22 strictly correlated electrons in a three-dimensional harmonic dot

In continuous three-dimensional space, 22 electrons have the angle-averaged density ρ of oscillator orbitals of unit length. By radial nodes and angular momentum, the occupations are 2 in (0, 0), 6 in (0, 1), 10 in (0, 2), 2 in (1, 0) and 2 in (0, 3). Pairs at distance d repel with w = 1/d. V is the least mean repulsion of any plan, a joint distribution of the 22 positions with density ρ.

Bounds on V are rounded outwards (lower ones down, upper ones up), and percentages come from the printed numbers unless stated otherwise.

A first bound uses only ∫r²ρ = 2·1.5 + 6·2.5 + 10·3.5 + 2·3.5 + 2·4.5 = 69. As Σ_{i<j} d² = 22Σ|r_i|² − |Σr_i|², the mean d² of the 231 pairs is at most (2/21)·69 ≈ 6.57, and since w is falling and convex in d², V is at least 231 times w at that d²: V ≥ 90.

Upper bounds. The mean number N(r) within r is 1, 2, … at r = 0.689, 0.889, 1.03, 1.14, 1.24, 1.32, 1.40, 1.47, 1.54, 1.61, 1.68, 1.74, 1.81, 1.88, 1.95, 2.02, 2.10, 2.20, 2.31, 2.44, 2.65. Cut ρ into 2200 thin shells of equal weight, deal them into 100 equally likely configurations, optimize each one's angles and rotate it at random. Placing electrons at N(r) = t, 1 + t, 2 + t, … for 0 < t < 1 gives V ≤ 107.898, the zigzag t, 2 − t, 2 + t, 4 − t, 4 + t, … gives 107.848, and annealing the deal gives 107.811 (16 s).

Lower bounds. Suppose w ≥ g = u(r) + u(r′) + Σ_{l≤L} K_l(r, r′) P_l(cos θ) at all radii and mutual angles θ, where each kernel K_l is positive semidefinite. Summed over all pairs and self-pairs, its term is a sum of squared multipole moments, which average at least those of ρ (zero for l > 0). So V ≥ 21∫ρu + ½∬ρρK₀ − ½Σ∫ρK_l(r, r). A semidefinite program finds g in 22 radial splines, and interval arithmetic checks it everywhere, lowering it slightly where needed. Gaps to the best plan are relative to its repulsion:
L | unknowns | V ≥ | gap | time | g at r = r′ = 1.7
0 | 253 | 73.544 | 32% | 6 s | 0.294
1 | 506 | 97.977 | 9.1% | 12 s | 0.416 + 0.197 cos θ
2 | 759 | 103.724 | 3.8% | 13 s | 0.455 + 0.254 cos θ + 0.094 P₂
3 | 1012 | 106.596 | 1.1% | 12 s | 0.483 + 0.306 cos θ + 0.158 P₂ + 0.065 P₃
4 | 1265 | 107.430 | 0.35% | 18 s | 0.497 + 0.333 cos θ + 0.195 P₂ + 0.096 P₃ + 0.032 P₄
6 | 1771 | 107.712 | 0.092% | 30 s | 0.508 + 0.356 cos θ + 0.227 P₂ + 0.128 P₃ + 0.060 P₄ + 0.021 P₅ + 0.004 P₆
8 | 2277 | no gain | 0.092% | 37 s | 0.508 + 0.356 cos θ + 0.227 P₂ + 0.128 P₃ + 0.060 P₄ + 0.021 P₅ + 0.004 P₆
Terms of g under 0.0005 in size are left out.

So 107.712 ≤ V ≤ 107.811. What follows is uncertified. In the best plan, multipole fluctuations account for 2% of the unrounded gap (l = 0), 2% (l = 1), 4% (l = 2), 6% (l = 3), 6% (l = 4), 4% (l = 5) and 8% (l = 6). The rest is any other l, w − g on the plan's pairs, and discretization.

The bound's derivative approximates the Kantorovich potential v = δV/δρ; a trap −v would balance the repulsion. The last three columns are averages over the best plan, for an electron at r and for the count within r:
r | N(r) | ρ | v − v(3.1) | r² × outward force | distance to nearest neighbour | count's variance
0.39 | 0.21 | 0.79 | 7.05 | 0.18 | 1.2 | 0.2
0.57 | 0.60 | 0.70 | 6.80 | 0.53 | 1.2 | 0.2
1 | 2.76 | 0.60 | 5.89 | 2.66 | 1.2 | 1.3
1.3 | 5.71 | 0.57 | 5.02 | 5.28 | 1.3 | 0.7
1.4 | 6.98 | 0.54 | 4.71 | 6.33 | 1.3 | 1.3
1.6 | 9.86 | 0.47 | 4.05 | 8.45 | 1.4 | 0.8
1.8 | 12.89 | 0.37 | 3.39 | 10.59 | 1.3 | 0.8
1.9 | 14.35 | 0.31 | 3.07 | 11.56 | 1.4 | 2.0
2.1 | 16.95 | 0.21 | 2.45 | 13.31 | 1.5 | 1.2
2.3 | 18.95 | 0.13 | 1.86 | 14.71 | 1.6 | 0.9
2.8 | 21.42 | 0.023 | 0.618 | 17.20 | 1.8 | 0.5
3.1 | 21.84 | 0.0061 | 0 | 18.07 | 1.9 | 0.1

How closely the rounded series for g follow w at r = r′ = 1.7 (rounded and not yet lowered, they can slightly exceed it):
θ | w | L = 1 | L = 2 | L = 4 | L = 6
15° | 2.253 | 0.606 | 0.785 | 1.093 | 1.213
30° | 1.136 | 0.587 | 0.734 | 0.939 | 0.995
45° | 0.769 | 0.555 | 0.658 | 0.751 | 0.761
60° | 0.588 | 0.515 | 0.570 | 0.588 | 0.587
75° | 0.483 | 0.467 | 0.483 | 0.477 | 0.481
90° | 0.416 | 0.416 | 0.408 | 0.412 | 0.416
105° | 0.371 | 0.365 | 0.352 | 0.371 | 0.371
120° | 0.340 | 0.318 | 0.316 | 0.339 | 0.340
150° | 0.304 | 0.245 | 0.294 | 0.300 | 0.305
180° | 0.294 | 0.219 | 0.295 | 0.295 | 0.294

Each program's dual is a relaxed pair distribution. In any plan 22 + 2⟨Σ_{i<j} P_l(cos θ)⟩ is a mean square, but these distributions need to keep it nonnegative only for l ≤ L:
l | L = 1 | L = 2 | L = 4 | L = 6 | plan
1 | 0.2 | 0.03 | 0.1 | 0.1 | 0.1
2 | −205 | 1.5 | 0.2 | 0.2 | 0.2
3 | 53 | −208 | 3 | 1.4 | 2.2
4 | 187 | 177 | 5 | 8 | 6
5 | −16 | 16 | −85 | 2.0 | 2.5
6 | −108 | 153 | 144 | 2.2 | 5